Pairing of 13 active nucleons in orbits of a spherical Nilsson potential: quasi-spin bounds

Above a frozen core, the model keeps four levels (1f7/2, 1f5/2, 2p3/2, 2p1/2) at ε = 0, 3.3, 3.8, 5.2 MeV, with room for 4, 3, 2, 1 time-reversed pairs. Of the 13 nucleons, one in 1f7/2 stays unpaired (seniority 1), and its fixed energy 0 is left out. With p_j pairs in level j, and S₊ = Σ S_j₊ creating a pair in any state,
H = 6.6 p₂ + 7.6 p₃ + 10.4 p₄ − G S₊S₋, G = 0.6 MeV.
Bound the lowest energy E in this sector.

Bounds are rounded outwards (lower ones down, upper ones up), and the terms that go into them to the safe side. Gaps come from the printed numbers, unless stated otherwise.

Blocking leaves Ω = 3, 3, 2, 1 places for 6 pairs. The levels are quasi-spins 3/2, 3/2, 1, 1/2, with S_j₊S_j₋ = p_j(Ω_j − p_j + 1). The Fermi sea p = (3, 3, 0, 0) gives E ≤ 19.8 − 0.6·(3·1 + 3·1) = 16.2. The total quasi-spin is ≤ 9/2, so its Casimir gives S₊S₋ ≤ 6·4 = 24 and E ≥ 19.8 − 0.6·24 = 5.4. The state φ that attains 24 fills each level to 2/3, and has energy (2/3)·45.4 − 14.4 ≤ 15.87.

Cauchy–Schwarz. Here the hole ordering S₊S₋ = S₋S₊ + 3 does better. With weights w = 0.15, 0.35, 0.29, 0.21 of sum 1, S₋S₊ ≤ Σ S_j₋S_j₊/w_j, so H ≥ Σ f_j(p_j) − 1.8 with convex f_j:
f₁ = −(0.6/0.15)(p + 1)(3 − p), increments −4.00, 4.00, 12.00
f₂ = 6.6 p − (0.6/0.35)(p + 1)(3 − p), increments 4.89, 8.31, 11.74
f₃ = 7.6 p − (0.6/0.29)(p + 1)(2 − p), increments 7.60, 11.74
f₄ = 10.4 p − (0.6/0.21)(p + 1)(1 − p), increments 13.26
The 6 smallest increments end at 11.74 (next: 11.74) and give p = (2, 2, 2, 0), so E ≥ −12 + 8.057 + 15.2 − 2.858 − 1.8 ≥ 6.59.

Pair vibrations (RPA). Close the lowest two levels, with six pairs and energy 19.8. Let b = S_j₋/√Ω_j above and S_j₊/√Ω_j below. Then b†b is at most the number of excitations and [b, b†] ≤ 1, so Bogoliubov's sum of squares for true bosons, if stable, still bounds H from below. Give the bosons the coupling 0.092, and bound the other 0.508 of G by the Casimir. The modes solve
3/z + 3/(z − 6.6) + 2/(7.6 − z) + 1/(10.4 − z) = 1/0.092.
At z = 7.072 the left side is at most 0.4243 + 6.3560 + 3.7879 + 0.3005 < 1/0.092, so this chemical potential is stable, and the roots below that are ≤ 0.274 and 7.072. Their shifts from the closed levels give the zero-point energy, so E ≥ 19.8 − (0.274 − 0) − (7.072 − 6.6) − 0.508·24 ≥ 6.86.

Two-level pieces. Write H as a sum of three pieces, each with one step of the spectrum and a share of G, so that E is at least the sum of their minima. With q pairs above level k, a piece is tridiagonal in q, for two quasi-spins that Perron–Frobenius makes maximal.
k | piece | quasi-spins | q | lowest ≥
1 | 6.6 q − 0.396 S₊S₋ | 3/2, 3 | 3 to 6 | 13.008
2 | 1 q − 0.12 S₊S₋ | 3, 3/2 | 0 to 3 | −1.396
3 | 2.8 q − 0.084 S₊S₋ | 4, 1/2 | 0 to 1 | −1.561
Piece 1 has diagonal (13.86, 20.064, 27.852, 37.224) and off-diagonal −0.396·(6, √40, √18). Shifted by −13.008, its pivots are 0.852, 0.430, 0.256, 13 > 0.
Piece 2 has diagonal (−0.72, −0.56, 0.08, 1.2) and off-diagonal −0.12·(√18, √40, 6). Shifted by 1.396, its pivots are 0.676, 0.453, 0.203, 0.046 > 0.
Piece 3 has diagonal (−1.512, 1.036) and off-diagonal −0.084·(√18). Shifted by 1.561, its pivots are 0.0490, 0.0050 > 0.
Summing all three, E ≥ 10.05.

Barta. No off-diagonal element of H is positive, so E is at least the least local energy Hψ/ψ of any ψ > 0. With the amplitude Π x_j^p_j on each placement of the 6 pairs, Hψ/ψ = Σ 2ε_j p_j − G[6 + (Σ p_j/x_j)(Σ (Ω_j − p_j) x_j)]. For x = 1, 0.45, 0.35, 0.21, the five lowest of the 15 fillings p and the highest are
(3, 1, 2, 0): 21.8 − 0.6·(6 + 10.9366·1.11) ≥ 10.916
(3, 3, 0, 0): 19.8 − 0.6·(6 + (29/3)·0.91) ≥ 10.922
(0, 3, 2, 1): 45.4 − 0.6·(6 + 17.1429·3) ≥ 10.942
(3, 2, 1, 0): 20.8 − 0.6·(6 + 10.3016·1.01) ≥ 10.957
(3, 0, 2, 1): 25.6 − 0.6·(6 + 13.4762·1.35) ≥ 11.084
(1, 3, 2, 0): 35 − 0.6·(6 + 13.381·2.21) ≥ 13.656
So E ≥ 10.916.

The projected BCS state (S₁₊ + 0.37 S₂₊ + 0.29 S₃₊ + 0.17 S₄₊)⁶|blocked⟩/6! has a squared norm of about 0.0227, the t⁶ coefficient of (1 + t)³ (1 + 0.1369 t)³ (1 + 0.0841 t)² (1 + 0.0289 t). It has ⟨p⟩ ≈ 2.82, 1.94, 1.01, 0.229 and, from unrounded values, Σ 2ε_j⟨p_j⟩ ≤ 22.8563 and ⟨S₊S₋⟩ ≥ 19.11899, so E ≤ 22.8563 − 0.6·19.11899 ≤ 11.3850. Barta's least and greatest local energies Hψ/ψ for a converged ψ > 0 (15 components, 10 ms) give 11.3761 ≤ E ≤ 11.3762, with ⟨p⟩ ≈ 2.82, 1.94, 1.02, 0.217. That upper bound is a gain of 4.8238 MeV on the sea, of which this projected state misses 0.18%.

The column G = 0.6 gives the gap from each lower bound above to 11.3762, as a share of that gain. The other two use their own gains, and retuned, unrounded bounds.
method | G = 0.15 | G = 0.6 | G = 2.4 | time
Casimir | 785% | 124% | 27% | <1 ms
Cauchy–Schwarz | 322% | 99% | 43% | 40 ms
bosons | 306% | 94% | 22% | 90 ms
two-level pieces | 190% | 27% | 1.8% | 20 ms
Barta | 55% | 9.5% | 0.98% | 20 ms